Lower bounds from spin-reflection positivity for a C₁₂H₁₀ hydrocarbon with two squares in the Pariser–Parr–Pople model

The molecule is C₁₂H₁₀, with the SMILES C=CC1=CC(C=C)=C1C1=CC=C1. Its 12 carbons, numbered in that order, have one π orbital each, and the 13 bonds are 1–2–…–7, 8–9–10–11–12, 3–8, 5–8 and 9–12. The Hamiltonian is H = −Σ tᵢⱼhᵢⱼ + U Σ nᵢ↑nᵢ↓ + Σ Vᵢⱼ(nᵢ − 1)(nⱼ − 1), where hᵢⱼ = Σσ (c†ᵢσ cⱼσ + h.c.) hops along a bond. The hopping tᵢⱼ is 2.6 eV on 1–2 and 6–7, 2.2 eV on 2–3, 5–6 and 8–9, and 2.4 eV on the other bonds, with U = 8 eV. The geometry is idealized as flat, with bonds of 1.4 Å, regular rings, radial bonds from the rings and 120° angles in the chains; 1–2–3–8, 8–5–6–7 and 3–8–9–10 are trans. The last sum has each pair of atoms once. At r Å apart, Vᵢⱼ is the screened form U/(2√(1 + 0.6117r²)) rounded to 0.01 eV, which at the shortest distances gives 2.70 eV at 1.40 Å, 2.17 eV at 1.98 Å and 1.87 eV at 2.42 Å.

E(M) is the lowest energy of this finite lattice model with 12 π electrons and Sᶻ = M, that is, with total spin at least M. We certify these energies and the spin gap.

Bounds are rounded outwards (lower ones down, upper ones up), unless marked ≈. Differences and percentages come from the printed numbers, and errors marked < are rounded up.

Atoms 1, 3, 5, 7, 9 and 11 form one sublattice, against six in the other, and we start from half the difference, M = 0. Exchange particles and holes for the down spins, with a sign on one sublattice. A state becomes a 924×924 matrix W, indexed by the occupations a of six up electrons and b of six down holes. H acts as L(W) = TW + WT + D∘W, where T is the spinless hopping, ∘ multiplies entries, and D(a, b) = ½Σᵢⱼ Vᵢⱼ(aᵢ − bᵢ)(aⱼ − bⱼ) with Vᵢᵢ = 8 eV. Moving one electron from atom 1 to 2 costs D = 8 − 2.7 = 5.3 eV. The matrix V has no eigenvalue below 4.54 eV, so the cross term −a·Vb is minus a Gram matrix.

Replacing a Hermitian W by |W| can't raise that term and changes no other, so some lowest state has W₀ ⪰ 0 (Lieb). If W ≻ 0 and L(W) ⪰ eW, then E(0) tr(W₀W) = tr(W₀L(W)) ≥ e tr(W₀W). This matrix form of Barta's bound needs only 924×924 factorizations for 853,776 amplitudes. The Hückel levels are ±5.822, ±4.693, ±3.406, ±2.357, ±1.023 and 0 (twice) eV. W = 1 has L(W) = 2T, so the lowest six give e ≈ 2×(−17.301) = −34.602 eV. The best determinant found gives −20.36889 eV and a converged Lanczos vector −22.19212 eV. Errors below are measured from the latter, as shares of the correlation energy between the two, 1.82323 eV.

The matrix exp(−βT) is a projected spin-density-wave state, and multiplying its entries by exp(−gD), a Jastrow factor, keeps it positive (β and g are in 1/eV). With tr W² = 1 and δ = 10⁻⁷ added to the diagonal, the largest e and the Rayleigh quotient bracket E(0) (a dash is below −100):

β | g = 0 | g = 0.02 | g = 0.05 | g = 0.07 | g = 0.1
0.2 | [−25.0, −18.8] | [−25.2, −18.1] | [−26.0, −16.9] | [−26.6, −16.0] | [−27.4, −14.4]
0.4 | [–, −20.7] | [−62, −21.1] | [−23.7, −21.1] | [−23.7, −20.8] | [−24.6, −19.9]
0.5 | [–, −20.5] | [−90, −21.19] | [−28.3, −21.60] | [−23.3, −21.50] | [−24.1, −20.8]
1 | [–, −19.5] | [–, −20.5] | [−54, −21.59] | [−38, −21.89] | [−30.9, −21.80]
2 | [–, −19.0] | [–, −20.1] | [−84, −21.24] | [−67, −21.62] | [−53, −21.68]
5 | [–, −18.9] | [–, −20.0] | [–, −21.1] | [–, −21.51] | [–, −21.59]

The best lower bound here, at β = 0.5 and g = 0.07, errs by 61%, and the best upper bound, at β = 1 and g = 0.07, by 17%. The latter state's own lower bound is worse than that of W = 1. Lanczos vectors grown from W = 1 needn't be positive, so δ is tuned for their lower bounds.

steps | least eigenvalue of W | δ | E(0) ≥ | error | E(0) ≤ | error
4 | −0.02 | 0.1 | −28.12 | 325% | −18.484 | 203%
8 | −0.009 | 0.1 | −24.85 | 146% | −21.765 | 23%
12 | −0.006 | 0.1 | −28.04 | 321% | −22.124 | 3.7%
16 | −0.001 | 0.01 | −26.28 | 224% | −22.179 | 0.72%
24 | −7×10⁻⁵ | 3×10⁻⁴ | −22.79 | 33% | −22.19202 | 0.0055%
32 | −9×10⁻⁶ | 3×10⁻⁵ | −22.276 | 4.6% | −22.19212 | <0.0006%

After 89 Lanczos steps, W's eigenvalues begin 0.589, 0.588, 0.191, 0.190 and 0.176, and two of the 924 are below 10⁻⁷. With δ = 10⁻⁹ it proves −22.19213 ≤ E(0) ≤ −22.19212 eV, in 10 s. Other sectors go the same way.

M | size of W | free electrons | E(M) ≥ | E(M) ≤ | E(M) − E(M − 1)
0 | 924 | −34.602 | −22.1922 | −22.1921 | –
1 | 792 | −34.602 | −22.0920 | −22.0919 | [0.1001, 0.1003]
2 | 495 | −32.556 | −20.7756 | −20.7755 | [1.3163, 1.3165]
3 | 220 | −27.842 | −17.6386 | −17.6385 | [3.1369, 3.1371]
4 | 66 | −21.030 | −13.5155 | −13.5154 | [4.1230, 4.1232]
5 | 12 | −11.644 | −7.3767 | −7.3766 | [6.1387, 6.1389]
6 | 1 | 0.000 | 0.0000 | 0.0000 | [7.3766, 7.3767]

So the ground state is a singlet, and the lowest state of higher spin is 0.1001 to 0.1003 eV above it, against 0.000 eV for free electrons.